Confining the equilibrium size of ¹A₁′ in two electrons on five charges 2/3 (regular pentagon)

Two electrons move in the continuum around fixed point charges: X(1), X(2), X(3), X(4) and X(5) go round a regular pentagon of side R. In atomic units Ĥ = h₁ + h₂ + 1/r₁₂ + C/R, with h = −∇²/2 − (2/3)/r_X(1) − (2/3)/r_X(2) − (2/3)/r_X(3) − (2/3)/r_X(4) − (2/3)/r_X(5). Here C/R is the centres' exact repulsion, so C is 5·(4/9)/1 + 5·(4/9)/1.618 ≈ 3.596. The point group is D5h, with X(1) at (0.85, 0, 0)R and the others placed by symmetry. E(R) is the lowest level in ¹A₁′ (totally symmetric). Where is its minimum, with the shape held fixed?

Bounds are rounded outwards (lower ones down, upper ones up), C is rounded down in the bound for small R, and each chord's constant term comes from its rounded slope. Gaps and percentages come from the printed numbers, and the gaps are rounded up.

At each size, h is replaced by certified lower bounds on its levels, and 1/r₁₂ by the smaller (Q r₁₂ Q)⁻¹ on a set Q of orbital pairs. That is Bazley's lower bound on E, and it also gives a ρ below the next level. A normalized ψ of K correlated Gaussians gives the upper bound λ, with residual r = (Ĥ − λ)ψ. For a shift c that makes Ĥ + c positive, (Ĥ − E)(Ĥ − ρ)/(Ĥ + c) ≥ 0. This weighted form of Temple's inequality puts E within the gap μ(ρ + c)/(ρ − λ) of λ, for a certified μ ≥ ⟨r|(Ĥ + c)⁻¹|r⟩, rounded up far enough to cover the rounding of λ. An uncertified scan with a small basis locates the well and guides the choice of sizes. At R = 2.1, where ρ = −0.189 and c = 1.918:

K | λ | weighted gap
8 | −0.67883 | 0.00261·1.729/0.48983 ≤ 0.00922
16 | −0.67972 | 0.000363·1.729/0.49072 ≤ 0.00128
32 | −0.679840 | 4.21×10⁻⁵·1.729/0.490840 ≤ 0.000149
64 | −0.6798544 | 4.29×10⁻⁶·1.729/0.4908544 ≤ 0.0000152
128 | −0.67985572 | 4.45×10⁻⁷·1.729/0.49085572 ≤ 0.00000157

The well's lowest upper bound is U = −0.67985572, at R = 2.1. Other sizes, each with its own c, can do with fewer Gaussians where they lie well above that:

R | Bazley | ρ | K | λ | weighted gap | best lower bound L | seconds
0.6 | 0.7450 | 2.298 | 8 | 0.79764 | 0.00238·5.906/1.50036 ≤ 0.00937 | 0.78827 | 6.4
1.4 | −0.6156 | 0.215 | 8 | −0.59633 | 0.00252·2.947/0.81133 ≤ 0.00916 | −0.60549 | 6.8
1.94 | −0.6886 | −0.072 | 32 | −0.677233 | 4.11×10⁻⁵·1.925/0.605233 ≤ 0.000131 | −0.677364 | 14
2.07 | −0.6883 | −0.179 | 128 | −0.67974397 | 4.23×10⁻⁷·1.754/0.50074397 ≤ 0.00000149 | −0.67974546 | 96
2.097 | −0.6882 | −0.188 | 128 | −0.67985138 | 4.26×10⁻⁷·1.748/0.49185138 ≤ 0.00000152 | −0.67985290 | 100
2.1 | −0.6879 | −0.189 | 128 | −0.67985572 | 4.45×10⁻⁷·1.729/0.49085572 ≤ 0.00000157 | −0.67985729 | 95
2.117 | −0.6880 | −0.194 | 128 | −0.67985286 | 4.27×10⁻⁷·1.718/0.48585286 ≤ 0.00000151 | −0.67985437 | 93
2.14 | −0.6876 | −0.191 | 128 | −0.67977717 | 4.93×10⁻⁷·1.739/0.48877717 ≤ 0.00000176 | −0.67977893 | 95
2.25 | −0.6854 | −0.222 | 32 | −0.678392 | 4.81×10⁻⁵·1.67/0.456392 ≤ 0.000177 | −0.678569 | 10
2.8 | −0.6617 | −0.247 | 16 | −0.65677 | 0.000415·1.499/0.40977 ≤ 0.00152 | −0.65829 | 7.1
5.5 | −0.5366 | −0.401 | 8 | −0.5306 | 0.00230·1.436/0.1296 ≤ 0.0255 | −0.5366 | 5.7
12 | −0.4563 | −0.425 | 8 | −0.45537 | 0.000393·1.746/0.03037 ≤ 0.02260 | −0.4563 | 11
25 | −0.4487 | −0.435 | 8 | −0.44841 | 0.000306·1.892/0.01341 ≤ 0.04318 | −0.4487 | 12

Scaling lengths by R turns R²Ĥ into a kinetic energy plus R times a fixed potential, so R²E is concave and lies above its chords. Between sizes a and b, R²(E − U) is therefore at least its own chord less |U|(R − a)(b − R). Give each size with L > U the reach w = R√((L − U)/|U|), rounded down. By Cauchy–Schwarz, E stays above U between two sizes whose reaches add up to more than the step between them:

R | L − U | w | w + next w, against the step
0.6 | 1.46812572 | 0.881 | 1.344 > 0.8
1.4 | 0.07436572 | 0.463 | 0.58 > 0.54
1.94 | 0.00249172 | 0.117 | 0.1433 > 0.13
2.07 | 0.00011026 | 0.0263 | 0.03057 > 0.027
2.097 | 0.00000282 | 0.00427 | —
2.1 | −0.00000157 | no reach | —
2.117 | 0.00000135 | 0.00298 | 0.02568 > 0.023
2.14 | 0.00007679 | 0.0227 | 0.1205 > 0.11
2.25 | 0.00128672 | 0.0978 | 0.5958 > 0.55
2.8 | 0.02156572 | 0.498 | 3.018 > 2.7
5.5 | 0.14325572 | 2.52 | 9.4 > 6.5
12 | 0.22355572 | 6.88 | 21.38 > 13
25 | 0.23115572 | 14.5 | —

For small R, uniting the centres and dropping the electrons' repulsion (1s², charge 10/3) gives E ≥ −100/9 + 3.5956/R, which is at least 0.87 up to R = 0.3. Its reach there is 0.452, and 1.333 > 0.3 joins it to R = 0.6. For large R, the lowest level of h is above −0.3086 at R = 25 and never falls on stretching (Lieb and Simon), so from there on E ≥ −0.6172 > U. Over all R, then, E is lowest between R = 2.097 and 2.117 (±0.47%). The chords there, rounded down to R²E ≥ 3.00740080 − 2.85979593R and 3.02082499 − 2.86618840R, keep E above −0.6798573 and −0.6798670, so that minimum is in [−0.6798670, −0.67985572]. The minimum is between 0.23541127 and 0.2354226 below separated centres with one 1s electron on a charge 2/3 and one 1s electron on another charge 2/3 (−2/9 − 2/9 = −4/9), a depth known to ±0.0024%. Other ways of breaking up, or of changing shape, may lie lower. Bazley's bounds alone first exceed U at R = 1.4 and 2.8, going outwards.